Magnetization curves of an Ising model on the square lattice, with J₁, J₂, J₃, J₄ and J₅

The infinite square lattice consists of the integer points (x, y), with metric R² = x² + y². Each site has a spin σ = ±1, and H = Σ J σᵢσⱼ, counting each pair once, with couplings labelled by symmetry class.

class | R² | example | pairs per site
1 | 1 | (0,0) to (1,0) | 2
2 | 2 | (0,0) to (1,1) | 2
3 | 4 | (0,0) to (2,0) | 2
4 | 5 | (0,0) to (2,1) | 4
5 | 8 | (0,0) to (2,2) | 2

Bound the least energy per site E₀ at each magnetization M from 0 to 1, for (J₁, J₂, J₃, J₄, J₅) = (8, 3, −1, 1, 1), (6, 5, 1, 1, 1), (5, 2, 1, 1, −1) and (6, 1, 2, −3, 1).

With spatial averages M = ⟨σ⟩ and C = ⟨σᵢσⱼ⟩, the energy per site is E = 2J₁C₁ + 2J₂C₂ + 2J₃C₃ + 4J₄C₄ + 2J₅C₅. An inequality that holds in every state of a small cluster can be averaged over all the cluster's symmetry images. That makes it a linear constraint on these moments in any configuration, periodic or not. Below, a, b, c, … are the values on a cluster's sites, in order, and brackets give the classes of their pairs. Coexisting domains of two structures attain the chord between their points (M, E). Kanamori's method proves a chord to be E₀ by writing E minus the chord as a sum of nonnegative terms.

For (8, 3, −1, 1, 1), E = 16C₁ + 6C₂ − 2C₃ + 4C₄ + 2C₅. A search of periodic cells suggests these structures, with moments (M, C₁, C₂, C₃, C₄, C₅):
I: σ = −1 only where x + y ≡ 0 mod 2 (2-site √2×√2 cell); (0, −1, 1, 1, −1, 1); E = −14
II: σ = −1 only where 3x + y ≡ 0, 2 mod 6 (6-site cell); (1/3, −1/3, 1/3, 2/3, −1/3, 1/3); E = −16/3
III: σ = −1 only at (0,0), with periods (2,0), (0,2) (4-site 2×2 cell); (1/2, 0, 0, 1, 0, 1); E = 0
IV: σ = −1 only where 3x + y ≡ 0 mod 6 (6-site cell); (2/3, 1/3, 1/3, 2/3, 1/3, 1/3); E = 8
V: σ = +1 everywhere; (1, 1, 1, 1, 1, 1); E = 26

On the pair a (0,0), b (2,1) [in class 4], L₁ = ⟨(1−a)(1−b)⟩ = 1 − 2M + C₄ ≥ 0.
On (0,0), (1,0) [in class 1], L₂ = ⟨(1−a)(1−b)⟩ = 1 − 2M + C₁ ≥ 0.
On the right triangle a (0,0), b (2,0), c (0,2) [ab, ac in class 3; bc in 5], ⟨(b+c−a)²⟩ = 3 − 4C₃ + 2C₅ ≥ 1, as the sum is odd, so L₃ = 1 − 2C₃ + C₅ ≥ 0.
On the square a (0,0), b (1,0), c (0,1), d (1,1) [ab, ac, bd, cd in 1; ad, bc in 2], ⟨(a+b+c+d−1)²⟩ = 5 − 8M + 8C₁ + 4C₂ ≥ 1, so L₄ = 1 − 2M + 2C₁ + C₂ ≥ 0.
On a (0,0), b (1,0), c (0,1), d (2,2) [ab, ac in 1; bc in 2; bd, cd in 4; ad in 5], ⟨(a+b+c+d−1)²⟩ = 5 − 8M + 4C₁ + 2C₂ + 4C₄ + 2C₅ ≥ 1, so L₅ = 2 − 4M + 2C₁ + C₂ + 2C₄ + C₅ ≥ 0.
Chord I–II is exact, as E − (26M − 14) = 2L₁ + 4L₂ + L₃ + 5L₄ + L₅ ≥ 0.
On a (1,0), b (2,0), c (0,1), d (1,1), e (0,2) [ab, ad, cd, ce in 1; ac, bd, de in 2; ae, bc in 4; be in 5], ⟨(a+b+c+d+e−2)²⟩ = 9 − 20M + 8C₁ + 6C₂ + 4C₄ + 2C₅ ≥ 1, so L₆ = 4 − 10M + 4C₁ + 3C₂ + 2C₄ + C₅ ≥ 0.
Chord II–III is exact, as E − (32M − 16) = 2L₁ + 6L₂ + L₃ + 3L₄ + L₆ ≥ 0.
On (0,0), (1,1) [in class 2], L₇ = ⟨(1−a)(1−b)⟩ = 1 − 2M + C₂ ≥ 0.
On a (0,0), b (1,0), c (0,1), d (1,1), e (2,1), f (1,2), g (2,2) [ab, ac, bd, cd, de, df, eg, fg in 1; ad, bc, be, cf, dg, ef in 2; bf, ce in 3; ae, af, bg, cg in 4; ag in 5], ⟨(a+b+c+d+e+f+g−4)²⟩ = 23 − 56M + 16C₁ + 12C₂ + 4C₃ + 8C₄ + 2C₅ ≥ 1, so L₈ = 11 − 28M + 8C₁ + 6C₂ + 2C₃ + 4C₄ + C₅ ≥ 0.
Chord III–IV is exact, as E − (48M − 24) = 2L₁ + 12L₂ + (3/2)L₃ + 3L₇ + (1/2)L₈ ≥ 0.
On (0,0), (2,2) [in class 5], L₉ = ⟨(1−a)(1−b)⟩ = 1 − 2M + C₅ ≥ 0.
Chord IV–V is exact, as E − (54M − 28) = 4L₁ + 16L₂ + L₃ + 6L₇ + L₉ ≥ 0.

So in a field, with energy E − hM, M = 0 for 0 < h < 26, M = 1/3 for 26 < h < 32, M = 1/2 for 32 < h < 48, M = 2/3 for 48 < h < 54 and M = 1 for h > 54. A linear program at fixed M also bounds E₀, starting from the range that the one-site moment leaves each term alone (Fréchet's inequalities). The table gives its bound at the M of I, II, III and IV as larger clusters are admitted, and the worst gap there, relative to the 14 by which I beats a random arrangement with the same M, which has E = 0.

M | 0 | 1/3 | 1/2 | 2/3 | gap
each term alone (Fréchet) | −30 | −34/3 | −2 | 22/3 | 114%
plus L on ≤ 3 sites | −28 | −10 | −1 | 8 | 100%
plus L on ≤ 4 sites | −14 | −16/3 | −1 | 8 | 7.1%
plus L on ≤ 5 sites | −14 | −16/3 | 0 | 8 | 0
plus L on ≤ 7 sites | −14 | −16/3 | 0 | 8 | 0

For (6, 5, 1, 1, 1), E = 12C₁ + 10C₂ + 2C₃ + 4C₄ + 2C₅. The candidates are:
VI: σ = −1 only where y ≡ 0 mod 2 (2-site cell); (0, 0, −1, 1, 0, 1); E = −6
VII: σ = −1 only where 5x + y ≡ 0, 1, 3, 8 mod 10 (10-site cell); (1/5, 0, −3/5, 3/5, 0, 1/5); E = −22/5
VIII: σ = −1 only where 3x + y ≡ 0, 1 mod 6 (6-site cell); (1/3, 0, −1/3, 1/3, 1/3, −1/3); E = −2
IX: σ = −1 only where 2x + y ≡ 0 mod 4 (4-site cell); (1/2, 0, 0, 1/2, 1/2, 0); E = 3
IV: M = 2/3, E = 32/3
X: σ = −1 only at (0,0), with periods (3,0), (0,3) (9-site 3×3 cell); (7/9, 5/9, 5/9, 5/9, 5/9, 5/9); E = 50/3
V: M = 1, E = 30

On (0,0), (1,1), (2,2) [ab, bc in 2; ac in 5], (a+b+c)² ≥ 1 gives L₁₀ = 1 + 2C₂ + C₅ ≥ 0.
On the sites of L₈, ⟨(a+b+c+2d+e+f+g−1)²⟩ = 11 − 16M + 24C₁ + 16C₂ + 4C₃ + 8C₄ + 2C₅ ≥ 1, so L₁₁ = 5 − 8M + 12C₁ + 8C₂ + 2C₃ + 4C₄ + C₅ ≥ 0.
Chord VI–VII is exact, as E − (8M − 6) = L₁₀ + L₁₁ ≥ 0.
On the sites of L₈, ⟨(a+b+c+d+e+f+g−2)²⟩ = 11 − 28M + 16C₁ + 12C₂ + 4C₃ + 8C₄ + 2C₅ ≥ 1, so L₁₂ = 5 − 14M + 8C₁ + 6C₂ + 2C₃ + 4C₄ + C₅ ≥ 0.
Chord VII–VIII is exact, as E − (18M − 8) = 2L₄ + L₁₀ + L₁₂ ≥ 0.
On the centred square a (0,−1), b (−1,0), c (0,0), d (1,0), e (0,1) [ac, bc, cd, ce in 1; ab, ad, be, de in 2; ae, bd in 3], ⟨(a+b+c+d+e−2)²⟩ = 9 − 20M + 8C₁ + 8C₂ + 4C₃ ≥ 1, so L₁₃ = 2 − 5M + 2C₁ + 2C₂ + C₃ ≥ 0.
Chord VIII–IX is exact, as E − (30M − 12) = 2L₆ + 2L₁₃ ≥ 0.
Chord IX–IV is exact, as E − (46M − 20) = 4L₂ + 4L₇ + L₈ + L₉ ≥ 0.
On a (0,0), b (1,0), c (2,0), d (0,1), e (1,1), f (2,1), g (0,2), k (1,2), l (2,2) [ab, ad, bc, be, cf, de, dg, ef, ek, fl, gk, kl in 1; ae, bd, bf, ce, dk, eg, el, fk in 2; ac, ag, bk, cl, df, gl in 3; af, ak, bg, bl, cd, ck, dl, fg in 4; al, cg in 5], ⟨(a+b+c+d+e+f+g+k+l−6)²⟩ = 45 − 108M + 24C₁ + 16C₂ + 12C₃ + 16C₄ + 4C₅ ≥ 1, so L₁₄ = 11 − 27M + 6C₁ + 4C₂ + 3C₃ + 4C₄ + C₅ ≥ 0.
Chord IV–X is exact, as E − (54M − 76/3) = (4/3)L₁ + 8L₂ + (22/3)L₇ + (4/3)L₉ + (2/3)L₁₄ ≥ 0.
On (0,0), (2,0) [in class 3], L₁₅ = ⟨(1−a)(1−b)⟩ = 1 − 2M + C₃ ≥ 0.
Chord X–V is exact, as E − (60M − 30) = 4L₁ + 12L₂ + 10L₇ + 2L₉ + 2L₁₅ ≥ 0.
So M = 0 for 0 < h < 8, M = 1/5 for 8 < h < 18, M = 1/3 for 18 < h < 30, M = 1/2 for 30 < h < 46, M = 2/3 for 46 < h < 54, M = 7/9 for 54 < h < 60 and M = 1 for h > 60. At M = 0 the linear program's bound, with Fréchet's inequalities always kept, drops from −6 to −8 without L₁₀ and −8 without L₁₁. No other single L matters there.

For (5, 2, 1, 1, −1), E = 10C₁ + 4C₂ + 2C₃ + 4C₄ − 2C₅. The candidates are:
I: M = 0, E = −10
XI: σ = −1 only at (0,0), (1,1), (1,3), with periods (2,2), (2,−2) (8-site 2√2×2√2 cell); (1/4, −1/2, 1/2, 1/2, −1/2, 1); E = −6
III: M = 1/2, E = 0
XII: σ = −1 only at (0,0), with periods (2,2), (2,−2) (8-site 2√2×2√2 cell); (3/4, 1/2, 1/2, 1/2, 1/2, 1); E = 8
V: M = 1, E = 18

On a (−1,0), b (0,0), c (1,0), d (0,2) [ab, bc in 1; ac, bd in 3; ad, cd in 4], ⟨(a+b+c+d−1)²⟩ = 5 − 8M + 4C₁ + 4C₃ + 4C₄ ≥ 1, so L₁₆ = 1 − 2M + C₁ + C₃ + C₄ ≥ 0.
Chord I–XI is exact, as E − (16M − 10) = 2L₁ + 4L₄ + 2L₁₆ + 2(1 − C₅) ≥ 0.
On a (−1,0), b (0,0), c (1,0), d (2,0), e (−1,1), f (0,1), g (1,1), k (2,1), l (0,2) [ab, ae, bc, bf, cd, cg, dk, ef, fg, fl, gk in 1; af, be, bg, cf, ck, dg, el, gl in 2; ac, bd, bl, eg, fk in 3; ag, al, bk, ce, cl, df, kl in 4; dl in 5; ad, ek in a further class 6, with R² = 9; ak, de in a further class 7, with R² = 10], ⟨(a+b+c−d+e+f+g+k+2l−3)²⟩ = 21 − 48M + 16C₁ + 16C₂ + 8C₃ + 16C₄ − 4C₅ ≥ 1, so L₁₇ = 5 − 12M + 4C₁ + 4C₂ + 2C₃ + 4C₄ − C₅ ≥ 0.
Chord XI–III is exact, as E − (24M − 12) = 6L₂ + L₁₇ + (1 − C₅) ≥ 0.
On the sites of L₁₇, ⟨(a+b+c−d+e+f+g+k+2l−5)²⟩ = 37 − 80M + 16C₁ + 16C₂ + 8C₃ + 16C₄ − 4C₅ ≥ 1, so L₁₈ = 9 − 20M + 4C₁ + 4C₂ + 2C₃ + 4C₄ − C₅ ≥ 0.
Chord III–XII is exact, as E − (32M − 16) = 6L₂ + L₁₈ + (1 − C₅) ≥ 0.
Chord XII–V is exact, as E − (40M − 22) = 4L₁ + 10L₂ + 4L₇ + 2L₁₅ + 2(1 − C₅) ≥ 0.
So M = 0 for 0 < h < 16, M = 1/4 for 16 < h < 24, M = 1/2 for 24 < h < 32, M = 3/4 for 32 < h < 40 and M = 1 for h > 40. At M = 0 the linear program's bound drops from −10 to −21/2 without L₁₆. No other single L matters there.

For (6, 1, 2, −3, 1), E = 12C₁ + 2C₂ + 4C₃ − 12C₄ + 2C₅. The candidates are:
XIII: σ = −1 only where 2x + y ≡ 0, 1 mod 4 (4-site cell); (0, −1/2, 0, 0, 1/2, −1); E = −14
XIV: σ = −1 only where 2x − y ≡ 0, 3 mod 8 (8-site cell); (1/2, 0, 1/4, 0, 1/2, 0); E = −11/2
XV: σ = −1 only where 2x − y ≡ 0 mod 5 (5-site √5×√5 cell); (3/5, 1/5, 1/5, 1/5, 3/5, 1/5); E = −16/5
V: M = 1, E = 8

On the square a (0,0), b (2,0), c (0,2), d (2,2) [ab, ac, bd, cd in 3; ad, bc in 5], ⟨(a+b+c+d−1)²⟩ = 5 − 8M + 8C₃ + 4C₅ ≥ 1, so L₁₉ = 1 − 2M + 2C₃ + C₅ ≥ 0.
On a (−1,−1), b (0,0), c (1,0), d (0,1) [bc, bd in 1; ab, cd in 2; ac, ad in 4], ⟨(b+c+d−a−1)²⟩ = 5 − 4M + 4C₁ − 4C₄ ≥ 1, so L₂₀ = 1 − M + C₁ − C₄ ≥ 0.
On a (0,0), b (1,0), c (2,0), d (−1,1), e (0,1), f (1,1), g (2,1), k (0,2), l (1,2), m (2,2), add these lines, whose means follow the arrows:
  −(b + l) − 2(c + d + g + m) − 3(a + k) − 4(e + f) → −24M
  3ef + 2(ae + bf + de + ek + fl) + bc + cg + fg + gm + lm → 18C₁
  2(ad + dk) + bg + gl − (cf + fm) → 4C₂
  2(ac + ak + km) + cm − eg → 6C₃
  −(ag + ce + em + gk) − 2(bd + bm + cl + dl) − 3(al + bk) → −18C₄
  am + ck → 2C₅
Over 2¹⁰ states the least sum is −20, so L₂₁ = 10 − 12M + 9C₁ + 2C₂ + 3C₃ − 9C₄ + C₅ ≥ 0.
Chord XIII–XIV is exact, as E − (17M − 14) = (1/2)L₉ + (1/2)L₁₉ + 3L₂₀ + L₂₁ ≥ 0.
On (0,0), (2,0), (1,2) [ab in 3; ac, bc in 4], (a+b−c)² ≥ 1 gives L₂₂ = 1 + C₃ − 2C₄ ≥ 0.
Chord XIV–XV is exact, as E − (23M − 17) = 4L₂ + 2L₉ + L₁₃ + 6L₂₀ + 3L₂₂ ≥ 0.
Chord XV–V is exact, as E − (28M − 20) = 8L₂ + 2L₇ + 2L₉ + 4L₂₀ + 4L₂₂ ≥ 0.
So M = 0 for 0 < h < 17, M = 1/2 for 17 < h < 23, M = 3/5 for 23 < h < 28 and M = 1 for h > 28. At M = 0 the linear program's bound drops from −14 to −29/2 without L₁₉ and −44/3 without L₂₀. No other single L matters there.

The searches whose results were kept took 0.4 s, with candidate clusters and inequalities already listed.